Energy bounds for the spin-3/2 Ising–Heisenberg chain with nickel-mean bonds

An infinite chain has spins Sₙ of length 3/2 (ħ = 1). A bond of type A adds SᶻₙSᶻₙ₊₁ to H, and one of type B adds 0.5 Sₙ·Sₙ₊₁. The letters are those of the infinite word that A → ABBB, B → A generates. Bound the ground-state energy per site, e.

Bounds are rounded outwards (lower ones down, upper ones up). Gaps come from the printed bounds.

The word begins ABBBAAAABBBABBBABBBABBBA. The letter counts transform by [[1, 1], [3, 0]], with leading eigenvalue (1 + √13)/2, so A and B have frequencies (−1 + √13)/6 and (7 − √13)/6. Counting longer words in the substituted ones gives theirs likewise. Share each term equally among the windows of three spins that hold it. H is the sum of the windows' operators, so e is at least the mean of their lowest levels.

bonds | frequency | operator | lowest level
AA | (−5 + 2√13)/9 | 0.5 Sᶻ₁Sᶻ₂ + 0.5 Sᶻ₂Sᶻ₃ | −2.25
AB | (7 − √13)/18 | 0.5 Sᶻ₁Sᶻ₂ + 0.25 S₂·S₃ | −1.80077
BA | (7 − √13)/18 | 0.25 S₁·S₂ + 0.5 Sᶻ₂Sᶻ₃ | −1.80077
BB | (7 − √13)/9 | 0.25 S₁·S₂ + 0.25 S₂·S₃ | −1.5

So e ≥ −1.7977.

On four spins equal shares give −1.7864. Shares may depend on the word, if they still add up along the chain. These optimized and rounded ones do better:

bonds | frequency | operator | lowest level
AAA | (−10 + 4√13)/27 | Sᶻ₂Sᶻ₃ | −2.25
AAB | (−5 + 2√13)/27 | 0.68 Sᶻ₂Sᶻ₃ + 0.16 S₃·S₄ | −1.9330
ABB | (7 − √13)/18 | 0.32 Sᶻ₁Sᶻ₂ + 0.22 S₂·S₃ + 0.12 S₃·S₄ | −1.6513
BAA | (−5 + 2√13)/27 | 0.16 S₁·S₂ + 0.68 Sᶻ₂Sᶻ₃ | −1.9330
BAB | (31 − 7√13)/54 | 0.16 S₁·S₂ + 0.36 Sᶻ₂Sᶻ₃ + 0.16 S₃·S₄ | −1.6707
BBA | (7 − √13)/18 | 0.12 S₁·S₂ + 0.22 S₂·S₃ + 0.32 Sᶻ₃Sᶻ₄ | −1.6513
BBB | (7 − √13)/18 | 0.12 S₁·S₂ + 0.26 S₂·S₃ + 0.12 S₃·S₄ | −1.5004

So e ≥ −1.7692.

From above, cut the chain into blocks in symmetrized ground states, so that cut bonds average to zero. For example, open blocks have ground energies −2.250 for A, −1.875 for B, −6.750 for AAA, −5.852 for AAB, −5.033 for ABB, −4.978 for BAB and −4.591 for BBB. Optimized cuts give e ≤ −1.024 for blocks of up to 2 spins, −1.351 for 4, −1.496 for 6 and −1.551 for 8. With up to six, the main blocks are BAAAA (22% of the spins), AAAAB (22%) and BBABB (17%). After 8 substitutions A and B become blocks of 1159 and 508 spins that tile the chain with the frequencies of A and B. On them, matrix-product states of bond dimension 16 have energies of at most −2005.84 and −873.76, so the mean energy over the mean length gives e ≤ −1.726.

In the optimized lower bounds below, each window may pass to the next any operator on their common spins, which can beat the shares printed above. A gap is the distance to −1.726, as a fraction of |e| ≈ 1.726.

spins | words | equal shares | gap | optimized | gap | time
3 | 4 | −1.7977 | 4.2% | −1.782 | 3.2% | 0.4 s
4 | 7 | −1.7864 | 3.5% | −1.753 | 1.6% | 3 s

Hence −1.753 ≤ e ≤ −1.726. The lower bound comes from the optimized windows of four spins in this table, by a separate certificate that is not printed.